Casimir bounds for a Heisenberg magnet on the infinite honeycomb bilayer

Site i has spin sᵢ and spin vector Sᵢ (ħ = 1), for which its name also stands. Letters name the sites of a cell, subscripts give the cell's coordinates, and H is the sum of h over all translations. Enclose the ground-state energy per cell, e₀, for
  (a) h = a₀₀·b₀₀ + a₁₀·b₀₀ + a₀₁·b₀₀ + c₀₀·d₀₀ + c₁₀·d₀₀ + c₀₁·d₀₀ + 3a₀₀·c₀₀ + 3b₀₀·d₀₀, with all spins 5/2
  (b) h = a₀₀·b₀₀ + a₁₀·b₀₀ + a₀₁·b₀₀ + c₀₀·d₀₀ + c₁₀·d₀₀ + c₀₁·d₀₀ + 2a₀₀·c₀₀ + 2b₀₀·d₀₀, with all spins 5/2
  (c) h = 5a₀₀·b₀₀ + 5a₁₀·b₀₀ + 5a₀₁·b₀₀ + 5c₀₀·d₀₀ + 5c₁₀·d₀₀ + 5c₀₁·d₀₀ + 2a₀₀·c₀₀ + 2b₀₀·d₀₀, with all spins 1

(a) Giving each term its own lowest eigenvalue, e₀ ≥ −105. Larger blocks can do better, and the addition of angular momenta solves some of them. Translates of a term count as the same term.

If the spins of two groups of sites add up to p ≥ q, the scalar product of their spin vectors is at least −q(p + 1). Allowing stars (a site with some of its neighbours), write h as the sum of the left sides in
  3a₀₀·c₀₀ ≥ −3·(5/2)·(7/2) = −105/4
  b₀₀·d₀₀ ≥ −(5/2)·(7/2) = −35/4
  b₀₀·(a₀₀ + d₀₀ + a₁₀ + a₀₁) ≥ −(5/2)·11 = −55/2
  d₀₀·(b₀₀ + c₀₀ + c₁₀ + c₀₁) ≥ −55/2
The shared terms add up: 1 + 1 + 1 = 3 for b₀₀·d₀₀. So e₀ ≥ −90. Allowing bipartite blocks (two groups with every bond between them) gains nothing.

For an upper bound, take the state, repeated in every cell, with
  a₀₀ᶻ = d₀₀ᶻ = 5/2, b₀₀ᶻ = c₀₀ᶻ = −5/2
A bond between separate factors of the state gives ⟨Sᵢᶻ⟩⟨Sⱼᶻ⟩. This gives ⟨h⟩ = (5/2)·(−5/2) + (−5/2)·(5/2) + (−5/2)·(5/2) + (−5/2)·(5/2) + (5/2)·(−5/2) + (5/2)·(−5/2) + 3·(5/2)·(−5/2) + 3·(−5/2)·(5/2) = −75.

Hence −90 ≤ e₀ ≤ −75, a gap of 20% of the trial energy's depth below the spectrum's mean (at 0).

(b) Term by term, e₀ ≥ −175/2.

Allowing stars, write h as the sum of the left sides in
  2a₀₀·c₀₀ ≥ −2·(5/2)·(7/2) = −35/2
  b₀₀·(a₀₀ + d₀₀ + a₁₀ + a₀₁) ≥ −55/2
  d₀₀·(b₀₀ + c₀₀ + c₁₀ + c₀₁) ≥ −55/2
Here 1 + 1 = 2 for b₀₀·d₀₀. So e₀ ≥ −145/2 = −72.5. Allowing bipartite blocks gains nothing.

For an upper bound, take the state, repeated in every cell, with
  a₀₀ᶻ = d₀₀ᶻ = 5/2, b₀₀ᶻ = c₀₀ᶻ = −5/2
This gives ⟨h⟩ = (5/2)·(−5/2) + (−5/2)·(5/2) + (−5/2)·(5/2) + (−5/2)·(5/2) + (5/2)·(−5/2) + (5/2)·(−5/2) + 2·(5/2)·(−5/2) + 2·(−5/2)·(5/2) = −125/2 = −62.5.

Hence −72.5 ≤ e₀ ≤ −62.5, a gap of 16% of the trial energy's depth below the spectrum's mean (at 0).

(c) Term by term, e₀ ≥ −68.

Allowing stars, write h as the sum of the left sides in
  5a₁₁·(b₁₀ + b₀₁ + b₁₁) ≥ −5·1·4 = −20
  c₁₁·(d₁₀ + d₀₁ + d₁₁) ≥ −1·4 = −4
  2c₁₁·(d₁₀ + d₀₁ + a₁₁ + d₁₁) ≥ −2·1·5 = −10
  2d₀₀·(b₀₀ + c₀₀ + c₁₀ + c₀₁) ≥ −10
Here 1 + 2 + 2 = 5 for c₀₁·d₀₀, c₁₀·d₀₀, c₀₀·d₀₀. So e₀ ≥ −44. Allowing bipartite blocks gains nothing.

For an upper bound, take the state, repeated in every cell, with
  a₀₀ᶻ = d₀₀ᶻ = −1, b₀₀ᶻ = c₀₀ᶻ = 1
This gives ⟨h⟩ = 5·(−1) + 5·(−1) + 5·(−1) + 5·(−1) + 5·(−1) + 5·(−1) + 2·(−1) + 2·(−1) = −34.

Hence −44 ≤ e₀ ≤ −34, a gap of 29% of the trial energy's depth below the spectrum's mean (at 0).